Lowest energy at 5 flux quanta per cell in a hexagonal lattice with plane group p3

A spinless charge in the infinite plane has H = (−i∇ − A)² + V, with

V = 0.1 C₁ − 0.1 C₂ − 0.05 C₃ − 0.1 C₄
C₁ = cos x + cos y + cos(x − y)
C₂ = sin x − sin y − sin(x − y)
C₃ = cos(2x − y) + cos(x − 2y) + cos(x + y)
C₄ = sin(2x − y) − sin(x − 2y) − sin(x + y)

The coordinates are the phases bᵢ·r of the cell's reciprocal basis, so ∇² = ∂x² + ∂x∂y + ∂y², with energies in units of ħ²b₁²/2m. Reciprocal vectors G = (h, j) have integer entries, and |G|² = h² + hj + j². Lengths are in units of 1/b₁. The field B = curl A is uniform, and B times the cell's area is 2π × 5. Bound the bottom E₀ of the spectrum.

Bounds are rounded outwards (lower ones down, upper ones up) unless marked ≈, and the factors exp(−X/2) and √(1 − exp(−X)) below are rounded up. Percentages come from the printed numbers.

The cell's area is 4π²/√0.75, so B ≈ 0.6891611, and without V the Landau levels are (2n + 1)B. Term by term V ≥ −(0.1×3 + 0.1×3 + 0.05×3 + 0.1×3) = −1.05, and subdividing the cell proves V ≥ v = −0.56. Hence E₀ ≥ B + v ≥ 0.129. By the diamagnetic inequality, E₀ is also at least its value with no field, which plane waves put above −0.042. To mix the two, let K = (−i∇ − A)² ≥ B and write H = 0.8K + (0.2K + V). The bracket is at least the bottom of −0.2∇² + V, which plane waves put above −0.209. So E₀ ≥ 0.8B − 0.209 ≥ 0.342, better than either.

Let P project on the lowest Landau level. It turns a wave exp(iG·r) into exp(−X/2) times a unitary, with X = |G|²/2B. These are the waves of V and V²:

wave | G² | sum of coefficients' sizes ≤ | X | exp(−X/2) ≤
C₁ | 1 | 3 | 0.726 | 0.696
C₂ | 1 | 3 | 0.726 | 0.696
C₃ | 3 | 3 | 2.18 | 0.337
C₄ | 3 | 3 | 2.18 | 0.337
C₅ = cos 2x + cos 2y + cos(2x − 2y) | 4 | 3 | 2.90 | 0.235
C₆ = sin 2x − sin 2y − sin(2x − 2y) | 4 | 3 | 2.90 | 0.235
C₇ = cos(3x − y) + cos(2x − 3y) + cos(x + 2y) | 7 | 3 | 5.08 | 0.079
C₈ = sin(3x − y) − sin(2x − 3y) − sin(x + 2y) | 7 | 3 | 5.08 | 0.079
C₉ = cos(3x − 2y) + cos(2x + y) + cos(x − 3y) | 7 | 3 | 5.08 | 0.079
C₁₀ = sin(3x − 2y) − sin(2x + y) − sin(x − 3y) | 7 | 3 | 5.08 | 0.079
C₁₁ = cos 3x + cos 3y + cos(3x − 3y) | 9 | 3 | 6.53 | 0.039
C₁₂ = cos(4x − 2y) + cos(2x − 4y) + cos(2x + 2y) | 12 | 3 | 8.71 | 0.013
C₁₃ = sin(4x − 2y) − sin(2x − 4y) − sin(2x + 2y) | 12 | 3 | 8.71 | 0.013

So ‖PVP‖ ≤ 0.3×0.696 + 0.3×0.696 + 0.15×0.337 + 0.3×0.337 = 0.56925. Each wave leaks out of the level with amplitude √(1 − exp(−X)), so the squared coupling to higher levels is at most (0.3×0.719 + 0.3×0.719 + 0.15×0.942 + 0.3×0.942)² ≤ 0.732. It's also at most ‖PV²P‖, and
V² = 0.04875 − 0.01 C₁ + 0.03 C₂ + 0.0125 C₃ − 0.01 C₄ − 0.01 C₅ − 0.02 C₆ − 0.015 C₇ − 0.005 C₈ + 0.005 C₉ − 0.015 C₁₀ + 0.0125 C₁₁ − 0.00375 C₁₂ + 0.005 C₁₃
makes that at most 0.04875 + 0.03×0.696 + 0.09×0.696 + 0.0375×0.337 + 0.03×0.337 + 0.03×0.235 + 0.06×0.235 + 0.045×0.079 + 0.015×0.079 + 0.015×0.079 + 0.045×0.079 + 0.0375×0.039 + 0.01125×0.013 + 0.015×0.013 ≤ 0.188. The two blocks of H are at least B − 0.56925 ≥ 0.1199 and 3B + v ≥ 1.5074. The 2×2 matrix with that diagonal and squared coupling 0.188 gives E₀ ≥ −0.005, which is no improvement. From above, the level's Gaussian state damps each wave by exp(−X). Centred at (2/3, 4/3)π, where C₁ ≈ −1.50, C₂ ≈ 2.60, C₃ ≈ 3.00 and C₄ ≈ 0, it gives E₀ ≤ 0.474.

The unitaries for (1, 0) and (0, 1) commute up to exp(±2πi × 1/5), so they reduce to 5×5 clock and shift matrices, times phases exp(iθ₁) and exp(iθ₂). Now let P keep N levels. At each θ, Ritz's method gives an upper bound. Any E < (2N + 1)B + v is a lower one if no eigenvalue falls below it on subtracting [PV²P − (PVP)²]/[(2N + 1)B + v − E] (Schur). The best state's energy is stationary in θ, so a grid of half-spacing δ misses it by at most ½Σ|V(G)|(|h| + |j|)²δ² ≈ 1.65δ², an allowance that the lower bounds include.

N | (2N + 1)B + v | E₀ ≥ | E₀ ≤ | width/(B − E₀) | allowance for θ | time
1 | 1.51 | 0.419 | 0.465 | 18% | 0.00022 | 1.3 s
2 | 2.89 | 0.4367 | 0.4459 | 3.7% | 0.00022 | 1.7 s
4 | 5.64 | 0.43973 | 0.44053 | 0.32% | 2.5×10⁻⁵ | 2.5 s
8 | 11.16 | 0.439909 | 0.439945 | 0.014% | 2.5×10⁻⁵ | 6.3 s
20 | 27.70 | 0.439910 | 0.439935 | 0.010% | 2.5×10⁻⁵ | 30 s

So 0.439910 ≤ E₀ ≤ 0.439935, and the lattice lowers the energy by between 0.249226 and 0.249252. The lowest level's upper bound alone finds 90% of the proved 0.249226. At other fields:

flux quanta | B | E₀ | B − E₀
0 | 0 | [−0.042, −0.041] | [0.041, 0.042]
3 | 0.4135 | [0.236, 0.238] | [0.175, 0.178]
5 | 0.6891611 | [0.439910, 0.439935] | [0.249226, 0.249252]
10 | 1.3783 | [1.027, 1.028] | [0.350, 0.352]